Three proposed lower bounds for Co¹⁷⁺

In atomic units and in the continuum, ten electrons around a fixed charge 27 have H = Σ (pᵢ²/2 − 27/rᵢ) + Σ 1/rᵢⱼ, with 45 pairs. E is the lowest energy.
Test these claims.
(a) 1/rᵢⱼ ≥ 1/(rᵢ + rⱼ) ≥ (1/rᵢ + 1/rⱼ)/4 reduces the nuclear charge by 9/4, and filling shells gives E ≥ −24.75²·(2 + 8/4)/2.
(b) Bazley's projection gives a pair a repulsion of at least 432/35, from ⟨r₁₂⟩ = 35/432. With 45 pairs added to the bare shells, E ≥ −(729/2)·(2 + 8/4) + 45·432/35.
(c) The repulsion is at least the Hartree energy, and so at least its tangent at a cloud with potential 10(1/r − 11/(e^(11r) − 1)), whose self-energy is below 10²·11/7. The screened levels sum to at least −1098.5, so E ≥ −1098.5 − 10²·11/7.

Final and intermediate bounds are rounded outwards (lower ones down, upper ones up) unless marked otherwise, with their coefficients rounded in the safe direction. The gap comes from the printed bounds.

1. A trial state. For this bound, take the filling 1s² 2p⁶ 2s², which needn't be the atom's own. Average over determinants and drop exchange. By Newton's theorem each pair repels by at most ⟨1/r⟩ of its later member, so each subshell sees a point charge Z* and can be hydrogenic. Within a nodeless one there is a further factor 1 − C(4n, 2n)/16ⁿ, at most 5/8 for 1s and 0.73 for 2p. Some combination of hydrogenic 1s and 2s is orthogonal to the 1s already chosen, and serves as 2s with energy at most −Z*²/8.
1s²: Z* = 27 − 5/16 = 26.6875, energy −2·26.6875²/2 ≤ −712.2
2p⁶: Z* = 27 − 2 − 2.5·0.73 = 23.175, energy −6·23.175²/8 ≤ −402.8
2s²: Z* = 27 − 8 − 0.5 = 18.5, energy −2·18.5²/8 ≤ −85.5
The sum gives E ≤ −1200.5.

2. A bound that holds. The bare shells give −(729/2)·(2 + 8/4) = −1458. Let v = δ/(e^(δr) − 1). Lowering the centrifugal 1/r² to v² + δv makes −27v solvable (Eckart), with levels −(27/n − nδ/2)²/2 for all ℓ < n. Once n²δ ≥ 54 a level counts as 0, which is higher. Their filled sum is at least
S = −(27 − δ/2)² − 4(27/2 − δ)² = −1458 + 135δ − 17δ²/4.
A cloud with potential Q(1/r − v) turns p²/2 − 27/r into Q/27 of the screened operator plus 1 − Q/27 of the bare one, and each is filled separately. The kernel (1 − e^(−μr))/r < 1/r is positive definite, and completing its square about a potential u(r)/r with u(0) = 0 gives Σ 1/rᵢⱼ ≥ Σ u(rᵢ)/rᵢ − ½∫(u′² + u″²/μ²)dr − 5μ. For u = Q(1 − rv) the integral term is Q²(δ + δ³/(5μ²))(15 − π²)/36, and (15 − π²)/36 < 1/7. The rows show the best Q from a scan of integers, and one other.
Q = 10, μ = δ: E ≥ (10/27)S − (17/27)·1458 − (100/7 + 100/(35·1²) + 10·1/2)δ ≥ −1458 + 27.85δ − 1.575δ², at least −1334.9 for δ = 8.8.
Q = 11, μ = 1.1δ: E ≥ (11/27)S − (16/27)·1458 − (121/7 + 121/(35·1.1²) + 10·1.1/2)δ ≥ −1458 + 29.35δ − 1.732δ², at least −1333.7 for δ = 8.5.

3. The claims.
(a) comes to about −1225.1, which the bounds here don't decide, though a numerical estimate of E, −1236.9 (uncertified), is below it. The argument fails. The second inequality is reversed: at the radii 1/27 and 4/27 its sides are 5.40 and 8.44.
(b) comes to −902.6 (rounded down), and is false: the trial state lies at least 297.9 below it. The projection only counts pairs with both electrons in 1s, and at most one of the 45 is there.
(c) comes to about −1255.6, which the bounds here don't decide. The argument fails. The Hartree energy counts 10²/2 pairs where there are 45, and knows nothing of exchange or correlation. Step 2 pays for that through μ.

Result: −1333.7 ≤ E ≤ −1200.5. The gap is 11.1% of the trial state's total binding, 1200.5.